A decomino in the magnetic field B = 2

· · ■ ·
■ ■ ■ ■
■ ■ ■ ■
· ■ · ·

These unit squares have the origin at the picture's lower left corner. Bound the lowest eigenvalue λ₁ of the continuum (−i∇ − A)², with curl A = B and hard walls.

Bounds, including that on |A|, are rounded outwards (lower ones down, upper ones up). Percentages come from the printed bounds.

The flux is 2×10/2π = 3.18 quanta. Take A = B(−0.5y + 1, 0.5x − 1).

hull corner | A/B | squared
(4, 1) | (0.5, 1) | 1.25
(4, 3) | (−0.5, 1) | 1.25
(3, 4) | (−1, 0.5) | 1.25
(2, 4) | (−1, 0) | 1
(0, 3) | (−0.5, −1) | 1.25
(0, 1) | (0.5, −1) | 1.25
(1, 0) | (1, −0.5) | 1.25
(2, 0) | (1, 0) | 1

So |A| ≤ 1.12B, and by the triangle inequality no √λₙ moves faster than 1.12 per unit of B. If the bound so carried for level n exceeds Ritz value n − 1, Lehmann–Goerisch restores tight lower bounds below n. Each step thus spends at least one level. At B = 0, where Lehmann–Goerisch starts the chain from Liu's bound on a higher level, 2.7336 ≤ λ₁ ≤ 2.7340. Each row carries one bound to the next field, checks it against the Ritz value below it, and encloses λ₁ there.

at the old B | new B | carried bound | Ritz | λ₁
λ₂₂ ≥ 36.57 | 0.12 | (√36.57 − 0.1344)² ≥ 34.96 | λ₂₁ ≤ 34.45 | 2.735 to 2.736
λ₂₁ ≥ 34.19 | 0.14 | (√34.19 − 0.0224)² ≥ 33.92 | λ₂₀ ≤ 33.31 | 2.735 to 2.737
λ₂₀ ≥ 32.96 | 0.16 | (√32.96 − 0.0224)² ≥ 32.70 | λ₁₉ ≤ 32.24 | 2.736 to 2.737
λ₁₉ ≥ 31.89 | 0.2 | (√31.89 − 0.0448)² ≥ 31.38 | λ₁₈ ≤ 31.05 | 2.738 to 2.739
λ₁₈ ≥ 30.80 | 0.34 | (√30.80 − 0.1568)² ≥ 29.08 | λ₁₇ ≤ 28.82 | 2.746 to 2.748
λ₁₇ ≥ 28.61 | 0.46 | (√28.61 − 0.1344)² ≥ 27.19 | λ₁₆ ≤ 26.79 | 2.757 to 2.759
λ₁₆ ≥ 26.55 | 0.52 | (√26.55 − 0.0672)² ≥ 25.86 | λ₁₅ ≤ 25.69 | 2.764 to 2.766
λ₁₅ ≥ 25.46 | 0.66 | (√25.46 − 0.1568)² ≥ 23.90 | λ₁₄ ≤ 23.61 | 2.783 to 2.785
λ₁₄ ≥ 23.47 | 0.7 | (√23.47 − 0.0448)² ≥ 23.03 | λ₁₃ ≤ 22.80 | 2.789 to 2.791
λ₁₃ ≥ 22.61 | 0.76 | (√22.61 − 0.0672)² ≥ 21.97 | λ₁₂ ≤ 21.80 | 2.799 to 2.801
λ₁₂ ≥ 21.62 | 0.88 | (√21.62 − 0.1344)² ≥ 20.38 | λ₁₁ ≤ 20.28 | 2.822 to 2.823
λ₁₁ ≥ 20.23 | 1.2 | (√20.23 − 0.3584)² ≥ 17.13 | λ₁₀ ≤ 17.06 | 2.898 to 2.899
λ₁₀ ≥ 16.96 | 1.24 | (√16.96 − 0.0448)² ≥ 16.59 | λ₉ ≤ 16.44 | 2.909 to 2.910
λ₉ ≥ 16.39 | 1.38 | (√16.39 − 0.1568)² ≥ 15.14 | λ₈ ≤ 15.04 | 2.950 to 2.952
λ₈ ≥ 14.93 | 1.46 | (√14.93 − 0.0896)² ≥ 14.24 | λ₇ ≤ 14.04 | 2.976 to 2.977
λ₇ ≥ 13.98 | 1.72 | (√13.98 − 0.2912)² ≥ 11.88 | λ₆ ≤ 11.60 | 3.068 to 3.069
λ₆ ≥ 11.53 | 1.76 | (√11.53 − 0.0448)² ≥ 11.22 | λ₅ ≤ 11.11 | 3.083 to 3.085
λ₅ ≥ 11.06 | 2 | (√11.06 − 0.2688)² ≥ 9.344 | λ₄ ≤ 9.209 | 3.18343 to 3.18389

After 18 steps with 1621 quintic functions (8.0 s), 3.18343 ≤ λ₁ ≤ 3.18389, a width of 0.10% of the magnetic shift, which is about 3.18389 − 2.7336 = 0.45029. Also 4.680 ≤ λ₂ ≤ 4.682 and 7.073 ≤ λ₃ ≤ 7.076. The Landau bound λ₁ ≥ B reaches 63% of λ₁, and the diamagnetic bound, which is the field-free 2.7336, reaches 86%. Uncertified, the field-free state has the position covariance C ≈ [0.487, 0.038; 0.038, 0.171], so its shift B² det C/tr C ≈ 0.497 in the best linear gauge is 1.10 times the true one.